Bounds from concavity in the Hubbard model on a chain with 7-rings and four sites per cell at n = 1/2

Spin-½ electrons move on an infinite one-dimensional lattice with sites A, B, C and D in each cell. Each cell's bonds, with the far end's cell offset in brackets, are of three types:
  α: A–C, C–D
  β: B–D, B–A(1)
  γ: A–D(1)
Coordination numbers are 3 for A and D, and 2 for B and C.

  H = −Σ_bonds t T_ij + Σ_sites U d_i,

with T_ij = Σ_σ (c†_iσ c_jσ + h.c.), n_i = n_i↑ + n_i↓ and d_i = n_i↑ n_i↓. Here t = 1 and U = 6. There are n = 1/2 electrons per site, or 2 per cell, and e is the ground-state energy per site. What do energy bounds at other values of U prove about w = ⟨∂H/∂U⟩ per site, in any ground state at U = 6?

Bounds on e and w are rounded outwards (lower ones down, upper ones up). Gaps come from the printed numbers.

Here w = 0.5⟨d_i on A and D⟩ + 0.25⟨d_i on B⟩ + 0.25⟨d_i on C⟩, averaged over equivalent terms. The ground state at U = 6 is a trial state at any other U, so e(U) ≤ e(6) + (U − 6)w. A lower bound at a larger U therefore limits w from below, and one at a smaller U from above.

Lower bounds come from Anderson's argument. In a symmetry-averaged state equivalent terms have equal means, so one cell of H − μ Σ n_i has the same mean as any cluster operator h with the same total coefficient for each type of term. That mean is at least the lowest level of h over all particle numbers. The equivalent sites are A ~ D. The coefficients are optimized on the sites A0 B1 C1 D1, and then on B0 A1 C1 D1 A2 B2 C2 D2, there with T_ij and S_i·S_j allowed on further pairs (S_i the spin at i), in 6 s a point. Sites are named by position, so B1 is site B of cell 1. Upper bounds are from matrix-product states of bond dimension up to 56. The gap between the two is given relative to the energy that the upper bound gains over uncorrelated sites, filled at random so as to minimize just the on-site terms. These have energy 0.

At U = 6, with sites numbered from 1 as listed, the coefficients on four sites, at μ = −0.3, round to
  h = −2 T_34 − 2 T_24 − T_14 + 1.16 d_1 + 10.84 d_4 + 6 d_2 + 6 d_3 − 0.43 n_1 + 1.03 n_4 + 0.3 n_2 + 0.3 n_3.
With 0, 1, 2, … electrons the lowest levels are about 0.00, −2.42, −3.622, −3.599, −2.89, −0.81, 4.81, 13.28, 26.40. The proved minimum gives e ≥ [−3.6225 − 0.3 × 2]/4 ≥ −1.056.

At U = 12, the coefficients on four sites, at μ = −0.09, round to
  h = −2 T_34 − 2 T_24 − T_14 + 3.05 d_1 + 20.95 d_4 + 12 d_2 + 12 d_3 − 0.36 n_1 + 0.54 n_4 + 0.09 n_2 + 0.09 n_3.
The levels are about 0.00, −2.72, −3.731, −3.60, −1.64, 1.49, 12.88, 26.40, 48.72. The proved minimum gives e ≥ [−3.7308 − 0.09 × 2]/4 ≥ −0.978.

The table's other lower bounds, including all those on 8 sites, come from separate certificates that are not shown. Unless stated otherwise, what follows uses the better lower bound in each row.
U | lower bound, 4 sites | lower bound, 8 sites | upper bound | gap
0 | −1.281 | −1.134 | – | –
1.5 | −1.197 | −1.051 | – | –
3 | −1.135 | −0.994 | −0.877 | 13%
4.5 | −1.090 | −0.953 | – | –
6 | −1.056 | −0.924 | −0.815 | 13%
9 | −1.009 | −0.885 | – | –
12 | −0.978 | −0.861 | −0.765 | 13%
18 | −0.941 | −0.834 | – | –
24 | −0.920 | −0.819 | – | –

The chords from U = 6 are:
  to 0: w ≤ (−0.815 + 1.134)/6 ≤ 0.054
  to 1.5: w ≤ (−0.815 + 1.051)/4.5 ≤ 0.053
  to 3: w ≤ (−0.815 + 0.994)/3 ≤ 0.060
  to 4.5: w ≤ (−0.815 + 0.953)/1.5 ≤ 0.092
  to 9: w ≥ (−0.885 + 0.815)/3 ≥ −0.024
  to 12: w ≥ (−0.861 + 0.815)/6 ≥ −0.008
  to 18: w ≥ (−0.834 + 0.815)/12 ≥ −0.002
  to 24: w ≥ (−0.819 + 0.815)/18 ≥ −0.001
So −0.001 ≤ w ≤ 0.053, from U = 24 and 1.5. The trial state has 0.014 (uncertified). With four sites the range is −0.006 to 0.078. The short chord to 9 is not the best, and over so small a step the gap 0.109 amounts to 0.036 in w. The lower limit adds nothing to the obvious w ≥ 0.

At U = 3 the best chords go to 18 and 0: w ≥ (−0.834 + 0.877)/15 ≥ 0.002 and w ≤ (−0.877 + 1.134)/3 ≤ 0.086, against 0.030 in the trial state.
At U = 12 the best chords go to 24 and 4.5: w ≥ (−0.819 + 0.765)/12 ≥ −0.005 and w ≤ (−0.765 + 0.953)/7.5 ≤ 0.026, against 0.005 in the trial state.
These two ranges overlap, so they do not prove that w changes at all. Concavity also fills in the table: e(7.5) is at least the average of −0.924 and −0.885, so at least −0.905, and at most −0.815 + 1.5 × (0.053) ≤ −0.735.